The spin of five strongly repelling electrons on a seven-site cluster with 12 bonds

The seven sites have one orbital each, and the 12 bonds are 1–2–3–4, 1–4, 1–5, 1–6, 1–7, 2–4, 2–5, 2–7, 3–5 and 3–6. The Hamiltonian is H = −t Σ hᵢⱼ + U Σ nᵢ↑nᵢ↓, where hᵢⱼ = Σσ (c†ᵢσ cⱼσ + h.c.) hops along a bond. Here t = −1, so energies are in units of |t|.

This finite Hubbard model holds five electrons, and E(S) is its lowest energy with total spin S. Which spin does the ground state have at large U, and from which U on can that be proved?

Each U that suffices for the proof is rounded up, as are bounds marked ≤. Ratios come from the printed numbers.

The one-electron levels are −2.55764, −1.65899, −0.54779, 0, 0.31205, 0.74346 and 3.70891. The fully polarized state fills the lowest five, for an energy of −4.4524 at any U. Let T be the hopping, P project on states with no doubly occupied site, and Q = 1 − P. At U = ∞ only PTP is left.

S | multiplets in P | in Q | lowest of T | lowest of PTP
1/2 | 105 | 385 | −8.9811 | −4.84623
3/2 | 84 | 140 | −7.3221 | −4.83190
5/2 | 21 | 0 | −4.4524 | −4.45237

The doublet wins at U = ∞, and since that state feels no repulsion, its energy E* ≈ −4.84623 is an upper bound at every U. For another spin, let γ be the height of PTP above E*, and κ the depth of T below E*, so that Q(H − E*)Q ≥ U − κ. With B = QTP, the Schur complement shows that this spin lies above E* once U > κ + ‖B(PTP − E*)⁻¹B†‖, and more crudely once U > κ + ‖B‖²/γ. For S = 3/2 the crude value is about 2.4759 + 18.56/0.01433. Keeping all of QHQ gives the exact U at which the spin passes E*. Each value is rounded up and verified (0.05 s in all), and covers every larger U. S = 5/2 has no states in Q, and stays above E*.

S | κ | γ | ‖B‖² | U that suffices: crude | with the resolvent | with all of QHQ
3/2 | 2.4759 | 0.01433 | 18.56 | 1298 | 409 | 405

So the ground state is a doublet for every U ≥ 405. The crude test asks for 3.2 times that, and the resolvent for 1.01 times. The doublet's own energy is lower at finite U, and an upper bound found at one U holds for all smaller U. Using it in place of E* extends the proof a step at a time.

from U | E(1/2) ≤ | first other spin to reach it | proved down to U
405 | −4.8665 | 3/2 | 168
168 | −4.8952 | 3/2 | 91.2
91.2 | −4.9362 | 3/2 | 55.1
55.1 | −4.9946 | 3/2 | 35.1
35.1 | −5.0779 | 3/2 | 23
23 | −5.1969 | 3/2 | 15.2
15.2 | −5.3696 | 3/2 | 9.92
9.92 | −5.6294 | 3/2 | 6.22

Together these prove S = 1/2 for all U ≥ 6.22, where we stop. Uncertified values of E(S) − E*, for the spins that depend on U, are:

U | S = 1/2 | S = 3/2
10 | −0.777 | −0.519
20 | −0.402 | −0.266
50 | −0.163 | −0.100
100 | −0.082 | −0.043
200 | −0.041 | −0.015
500 | −0.016 | 0.003
1000 | −0.008 | 0.009

Other electron numbers N < 7 go the same way.

N | E* | other S | κ | γ | ‖B‖² | U with the resolvent | with all of QHQ
2 | −4.2166 (S = 1) | 0 | 0.8987 | 0.0840 | 15.72 | 42.9 | 37.7
3 | −5.4162 (S = 1/2) | 3/2 | −0.6518 | 0.6518 | 0.00 | 0 | 0
4 | −5.2909 (S = 1) | 0 | 3.1424 | 0.0757 | 21.65 | 124 | 119
4 | the same | 2 | −0.5265 | 0.5265 | 0.00 | 0 | 0
6 | −3.7089 (S = 3) | 0 | 5.8199 | 0.5798 | 24.82 | 28.5 | 21.5
6 | the same | 1 | 5.2722 | 0.2400 | 24.19 | 40.9 | 34.5
6 | the same | 2 | 3.3011 | 0.0930 | 17.19 | 46.9 | 42.5